A spin-1 Coulomb problem with Rashba coupling

In effective atomic units, H = ½p² + 2(S_xp_y − S_yp_x) − 1/r, with spin-1 matrices S. Enclose E, the lowest level with J_z = L_z + S_z = 0, in the 2D continuum.

Bounds are rounded outwards (lower ones down, upper ones up), and each ε up to which W ≥ 0 is proved is rounded down. Gaps and percentages come from the printed numbers.

Without the attraction, H₀ has the lowest band ½p² − √((2p_y)² + (2p_x)²). Its minimum is at |p| = 2, where the energy is E₀ = −2²/2 = −2.

Absorbing the coupling into a matrix gauge field costs at most (4 + 4)/2, so the diamagnetic inequality gives E ≥ −2 − 4 = −6. Giving 0.245p² to the attraction puts its lowest level in this sector, n = 1/2, at −2/0.49. Then the band of H₀ − 0.245p² starts at −2²/1.02 = −200/51. Together, E ≥ −8.004. From above, the trial function e^(−λr) with n, m, spin = 1/2, 0, 0 has ⟨H⟩ = 0.5λ² − 2λ, and λ = 2 gives E ≤ −2.

To prove E ≥ ε, show that H − ε has no negative eigenvalue. For a share t of the kinetic energy, write H − ε = [t(p² + λ²)/2 − 1/r] + W. The bracket is diagonal in the Sturmians, which are Coulomb functions with the common exponent λ and ⟨1/r⟩ = 1. Its entries are tλn − 1, with n = radial nodes + |m| + ½, so only the first few are negative. If W ≥ 0, then W ≥ WP(PWP)⁻¹PW for any projector P (Aronszajn), and with P on a few Sturmians that leaves a finite matrix. For one function φ, with w = ⟨s, Wφ⟩ on each Sturmian s, the determinant changes sign, so that one negative eigenvalue is lifted, if ⟨φ, Wφ⟩ + Σw²/(tλn − 1) < 0. Sturmians left out of a table have w = 0.

Take t = 0.38, λ = 3.5 and ε = −5.58. Then the band of H₀ − 0.19p² starts at −2²/1.24 = −100/31. That is at least ε + tλ²/2 = −3.2525, so W ≥ 0. For the single Sturmian φ with n, m, spin = 1/2, 0, 0,
  Wφ = [1.085/r − 0.545 + 2(S_xp_y − S_yp_x)]φ.
The table has each operator's element between s and φ at λ = 1. By scaling, w is their sum with the weights −0.545/3.5 ≈ −0.155714 and 2, plus 1.085 for s = φ.
s (n, m, spin) | overlap | S_xp_y − S_yp_x | w | tλn − 1 | w²/(tλn − 1)
1/2, 0, 0 | 1/2 | 0 | 1.0071 | −0.335 | −3.0276
3/2, 0, 0 | −1/2 | 0 | 0.077857 | 0.995 | 0.00609
3/2, 1, −1 | 0 | 1/2 | 1.0000 | 0.995 | 1.0050
3/2, −1, +1 | 0 | −1/2 | −1.0000 | 0.995 | 1.0050
The last column and ⟨φ, Wφ⟩ = 1.0071 add up to −0.0044 < 0. That lifts the bracket's only negative entry, so E ≥ −5.58.

A mixture φ = Σ c·s does better, at t = 0.39, λ = 3 and ε = −5.09. Then the band of H₀ − 0.195p² starts at −2²/1.22 = −200/61. That covers ε + tλ²/2 = −3.335. With ⟨X⟩ for ⟨s, Xφ⟩ at λ = 3,
  w = ⟨s, Wφ⟩ = 1.83·n·c + 0.59⟨1⟩ + 2⟨S_xp_y − S_yp_x⟩.
s (n, m, spin) | c | ⟨1⟩ | ⟨S_xp_y − S_yp_x⟩ | w | tλn − 1 | w²/(tλn − 1)
1/2, 0, 0 | 15 | 2.500 | −4.000 | 7.200 | −0.415 | −124.9
3/2, 0, 0 | 0 | −2.167 | 0 | −1.279 | 0.755 | 2.167
3/2, 1, −1 | −4 | −2.000 | 8.000 | 3.840 | 0.755 | 19.53
3/2, −1, +1 | 4 | 2.000 | −8.000 | −3.840 | 0.755 | 19.53
5/2, 0, 0 | −1 | −0.8333 | 4.000 | 2.933 | 1.925 | 4.469
5/2, 1, −1 | 0 | 1.1547 | 0 | 0.6813 | 1.925 | 0.24
5/2, −1, +1 | 0 | −1.1547 | 0 | −0.6813 | 1.925 | 0.24
7/2, 0, 0 | 0 | 0.5000 | 0 | 0.2950 | 3.095 | 0.028
7/2, 1, −1 | 0 | 0 | −1.225 | −2.450 | 3.095 | 1.939
7/2, −1, +1 | 0 | 0 | 1.225 | 2.450 | 3.095 | 1.939
Here Σ cw = 74.35 and the last column sums to −74.82. Their total is negative, so E ≥ −5.09.

Now P takes all Sturmians with n ≤ N. The upper bound is Rayleigh–Ritz's in the same shells, with its own λ, and both are checked in interval arithmetic.
N | functions | λ | t | lower | upper | gap/binding | seconds, given λ
1/2 | 1 | 3.5 | 0.38 | −5.58 | −2.0 | 1.2 | 0.007
3/2 | 4 | 3 | 0.4 | −5.15 | −4.79 | 0.12 | 0.007
5/2 | 7 | 3 | 0.39 | −5.058 | −4.991 | 0.022 | 0.007
9/2 | 13 | 3 | 0.39 | −5.03947 | −5.0380 | 4.8e-4 | 0.007
13/2 | 19 | 3 | 0.39 | −5.0390820 | −5.039053 | 9.5e-6 | 0.008
19/2 | 28 | 3 | 0.39 | −5.039073999 | −5.039073921 | 2.6e-8 | 0.008
The binding energy obeys 3.039073921 ≤ E₀ − E ≤ 3.039073999, and relative gaps use its lower end. The earlier lower bounds fall short of the best upper one by 32% (diamagnetic inequality), 97.6% (shared kinetic energy), 18% (one-function projection) and 1.7% (mixture).

Perturbation theory from −2 adds −4 (|m| = 1) at second order. Its total, −6.000, is below the best lower bound by 32% of the binding energy.

At N = 9/2 and λ = 3, a small t leaves more Sturmians with tλn < 1, and a large t makes W ≥ 0 fail sooner:
t | 1/(tλ) | W ≥ 0 is proved up to ε = | lower
0.04 | 8.33 | −2.264 | none found
0.1 | 3.33 | −2.673 | −5.056
0.2 | 1.67 | −3.400 | −5.0426
0.39 | 0.855 | −5.034 | −5.03947
0.69 | 0.483 | −9.557 | −9.56

The best Ritz function's moments (uncertified), with the first trial's in brackets, are ⟨1/r⟩ ≈ 4.75 (4.00), ⟨r⟩ ≈ 0.398 (0.500) and ⟨S_xp_y − S_yp_x⟩ ≈ −2.67 (0). The weights of abs(m) = 0 and 1 are 0.6663 and 0.3337.

Other levels, bounded the same way:
sector | level | lower | upper | level − E ≥ | ≤
J_z = 1 | 1 | −4.2655 | −4.2654 | 0.7735 | 0.7737
J_z = 2 | 1 | −2.7680 | −2.7679 | 2.2710 | 2.2712

The sector's lowest level of H + g(S_xp_y − S_yp_x) is concave in g, and its slope is the mean ⟨S_xp_y − S_yp_x⟩. So the chords between lower bounds at ±g and E ≤ −5.039073921 enclose that mean.
g | lower at g | lower at −g | mean ≥ | ≤
0.6 | −6.812751800 | −3.619282265 | −2.96 | −2.36
0.06 | −5.200754578 | −4.880916917 | −2.695 | −2.635
0.006 | −5.055083724 | −5.023099506 | −2.6684 | −2.6624